The best order of 9 unequal ions in a quartic well

9 classical particles move on the x axis: 5 of kind A (charge q = 1, trap energy 0.25x⁴), 2 of kind B (charge q = 3, trap energy 0.75x⁴) and 2 of kind C (charge q = 9, trap energy 2.25x⁴). A pair at distance r adds qq′/r. Find the order in the ground state, and enclose its energy E₀.

Bounds, including the cost of other orders, are rounded outwards (lower ones down, upper ones up), and the closest rival's energy down and its slack up. Percentages come from the printed bounds.

In a fixed order each pair energy is convex in x′ − x, so it lies above its tangent at trial positions, a constant force qq′/r². The particles then decouple. With G the net force on one from the others, minimizing qx⁴/4 − Gx gives E ≥ E_trial − Σ [qx⁴/4 − Gx + ¾(G⁴/q)^(1/3)] for that whole order. Take AACABBCAA at −2.562, −2.202, −1.452, −0.693, −0.198, 0.473, 1.452, 2.203, 2.563. For each later particle, a row gives the distance, the pair energy and the force on that particle.
A₁ | 0.36, 2.7778, 7.716 | 1.11, 8.1081, 7.305 | 1.869, 0.535, 0.286 | 2.364, 1.269, 0.537 | 3.035, 0.9885, 0.326 | 4.014, 2.2422, 0.559 | 4.765, 0.2099, 0.044 | 5.125, 0.1951, 0.038
A₂ | 0.75, 12, 16 | 1.509, 0.6627, 0.439 | 2.004, 1.497, 0.747 | 2.675, 1.1215, 0.419 | 3.654, 2.4631, 0.674 | 4.405, 0.227, 0.052 | 4.765, 0.2099, 0.044
C₃ | 0.759, 11.8577, 15.623 | 1.254, 21.5311, 17.17 | 1.925, 14.026, 7.286 | 2.904, 27.8926, 9.605 | 3.655, 2.4624, 0.674 | 4.015, 2.2416, 0.558
A₄ | 0.495, 6.0606, 12.244 | 1.166, 2.5729, 2.207 | 2.145, 4.1958, 1.956 | 2.896, 0.3453, 0.119 | 3.256, 0.3071, 0.094
B₅ | 0.671, 13.4128, 19.989 | 1.65, 16.3636, 9.917 | 2.401, 1.2495, 0.52 | 2.761, 1.0866, 0.394
B₆ | 0.979, 27.5792, 28.171 | 1.73, 1.7341, 1.002 | 2.09, 1.4354, 0.687
C₇ | 0.751, 11.984, 15.957 | 1.111, 8.1008, 7.291
A₈ | 0.36, 2.7778, 7.716
particle | G | qx³ | slack
A₁ | −16.811 | −16.817 | 7.9×10⁻⁷
A₂ | −10.659 | −10.677 | 1.1×10⁻⁵
C₃ | −27.611 | −27.551 | 3.1×10⁻⁵
A₄ | −0.272 | −0.333 | 0.0013
B₅ | −0.122 | −0.023 | 0.0085
B₆ | 0.367 | 0.317 | 0.00059
C₇ | 27.634 | 27.551 | 6.0×10⁻⁵
A₈ | 10.652 | 10.692 | 5.4×10⁻⁵
A₉ | 16.822 | 16.836 | 5.2×10⁻⁶
The rows' pair energies sum to 16.3256 + 18.1812 + 80.0114 + 13.4817 + 32.1125 + 30.7487 + 20.0848 + 2.7778, and the trap adds 53.4236. The minimum for AACABBCAA is therefore in [267.136, 267.148].

trial for AACABBCAA | lower | upper | gap/E₀
equal spacing 0.6 from −2.4, matched to the equilibrium | 69 | 288 | 82%
equilibrium rounded to 0.1 | 263.7 | 267.7 | 1.5%
equilibrium rounded to 0.01 | 267.02 | 267.15 | 0.049%
equilibrium rounded to 0.001 | 267.136 | 267.148 | 0.0045%

The closest rival, AACABBACA, taken at −2.569, −2.21, −1.464, −0.714, −0.228, 0.423, 0.904, 1.647, 2.48, has the unbalanced forces 0.023, −0.016, −0.026, −0.015, 0.055, −0.017, 0.037, −0.079, −0.001, so it can't go below its energy less its slack, 267.2032 − 0.0097 = 267.1935. Certifying all 384 orders (up to reflection) at their equilibria, in interval arithmetic, took 0.9 s. The table has the lowest 14 and the highest two.
rank | order | spacings | E, at least
1 | AACABBCAA | 0.36, 0.75, 0.76, 0.49, 0.67, 0.98, 0.75, 0.36 | 267.14705
2 | AACABBACA | 0.36, 0.75, 0.75, 0.49, 0.65, 0.48, 0.74, 0.83 | 267.2032
3 | AACBABCAA | 0.36, 0.75, 0.97, 0.48, 0.48, 0.97, 0.75, 0.36 | 267.338
4 | AACABABCA | 0.36, 0.75, 0.75, 0.48, 0.47, 0.47, 0.95, 0.83 | 267.405
5 | AACBABACA | 0.36, 0.75, 0.96, 0.47, 0.47, 0.48, 0.74, 0.83 | 267.441
6 | AACAABBCA | 0.36, 0.75, 0.73, 0.32, 0.46, 0.65, 0.96, 0.83 | 267.517
7 | AACBBAACA | 0.36, 0.75, 0.97, 0.66, 0.46, 0.31, 0.72, 0.83 | 267.607
8 | ACABABACA | 0.83, 0.73, 0.47, 0.46, 0.46, 0.47, 0.73, 0.83 | 267.629
9 | ACAABBACA | 0.83, 0.71, 0.31, 0.45, 0.64, 0.47, 0.73, 0.83 | 267.753
10 | AACBAABCA | 0.36, 0.75, 0.95, 0.46, 0.30, 0.45, 0.94, 0.83 | 267.827
11 | ACAABABCA | 0.83, 0.71, 0.31, 0.45, 0.45, 0.46, 0.94, 0.83 | 267.989
12 | AAACABBCA | 0.33, 0.31, 0.71, 0.77, 0.50, 0.67, 0.97, 0.84 | 268.000
13 | AACABACBA | 0.36, 0.75, 0.77, 0.50, 0.51, 0.78, 0.93, 0.52 | 268.001
14 | ACABAABCA | 0.83, 0.73, 0.47, 0.44, 0.30, 0.45, 0.93, 0.83 | 268.052
383 | BAAAABACC | 0.41, 0.26, 0.25, 0.26, 0.41, 0.47, 0.77, 1.35 | 277.36
384 | BAAAAABCC | 0.41, 0.26, 0.25, 0.25, 0.26, 0.42, 0.97, 1.35 | 278.28
The first equilibrium's energy is at most 267.14706. So 267.14705 ≤ E₀ ≤ 267.14706, and the ground state is AACABBCAA. Any inequivalent order costs at least 0.056 more, about 0.021% of E₀.